Five charged spinless bosons on a sphere

Five charged spinless bosons move on a continuous sphere of radius R = 1 bohr. In units of R and ħ²/mR², and with angular momenta l, H = Σ½lᵢ² + ΣV over ten pairs, with V = 1/r along the chord r. E is the lowest level of symmetry F°.

Bounds are rounded outwards (lower ones down, upper ones up); a tiny safety margin can shift even round values. Gaps come from the printed numbers.

Shells l = 0, 1, 2, 3, … have energies 0, 1, 3, 6, … This symmetry first occurs in the configuration s²p³, and has 1, 1, 1, 3, 2, 2, 6, … multiplets at kinetic energies 3, 4, 5, 6, 7, 8, 9, … So r ≤ 2 gives E ≥ 3 + 10 × 0.5 = 8.

In Legendre polynomials 1/r = ΣPₖ and r = 4/3 − (4/5)P₁ − (4/21)P₂ − … By exchange symmetry and angular momentum J, that state and the first of some other symmetries have these numbers of pairs.
pair | J | ⟨1/r⟩ = ⟨P₀⟩ + ⟨P₁⟩ + … | ⟨r⟩ | F° | Dᵉ | P° | Sᵉ
s², symmetric | 0 | 1 | 4/3 | 1 | 3 | 6 | 10
sp, symmetric | 1 | 1 + 1/3 = 4/3 | 16/15 | 6 | 6 | 4 | 0
p², symmetric | 2 | 1 + 0 + 1/25 = 26/25 | 232/175 | 3 | 1 | 0 | 0
For F°, first order is 3 + 1 × (1.0000 + 8.0000 + 3.1200), so E ≤ 15.121. Bazley's V ≥ Π(ΠV⁻¹Π)⁻¹Π, with Π projecting on this configuration, puts 1/⟨r⟩ for ⟨1/r⟩, giving 3 + 1 × (0.7500 + 5.6250 + 2.2629) ≈ 11.638, but the untouched levels start at 4, so only that much is proved.

Projecting V + c on all products under a kinetic cut leaves the others above cut − 10c. For example 1/(V + 1.3) ≈ 0.469 − 0.133P₁ − 0.0762P₂ − 0.0490P₃ − … Against Rayleigh–Ritz there, relative to the Coulomb shift 9.83:
cut | multiplets | c | lower | upper | gap | time
6 | 3 | 0 | 6.000 | 13.731 | 79% | 8 ms
9 | 10 | 0 | 9.000 | 13.110 | 42% | 20 ms
11 | 22 | 0 | 11.000 | 13.013 | 20% | 50 ms
15 | 57 | 0.2 | 12.356 | 12.897 | 5.5% | 0.17 s
20 | 136 | 0.7 | 12.495 | 12.840 | 3.5% | 0.42 s
26 | 318 | 1.3 | 12.537 | 12.829 | 3.0% | 2.8 s
At the last cut c = 0 would give 12.468. Altogether 12.537 ≤ E ≤ 12.829. In the trial state's main configurations, the projected (and trial) state has weight 0.536 (0.486) in s²p³, 0.293 (0.298) in s³pd, 0.062 (0.079) in sp³d, 0.031 (0.039) in s⁴f and 0.038 (0.037) in p⁵, and its pairs average P₁ ≈ −0.066 (−0.078), P₂ ≈ −0.027 (−0.037) and P₃ ≈ −0.007 (−0.011).

The same method encloses those other symmetries' lowest levels.
symmetry | first in | first order | lowest level | against E
Dᵉ | s³p² | 2 + 1 × (3.0000 + 8.0000 + 1.0400) ≈ 14.040 | [11.54, 11.91] | 0.627 to 1.289 below
P° | s⁴p | 1 + 1 × (6.0000 + 5.3333) ≈ 12.333 | [10.49, 10.85] | 1.687 to 2.339 below
Sᵉ | s⁵ | 0 + 1 × (10.0000) ≈ 10.000 | [8.71, 8.93] | 3.607 to 4.119 below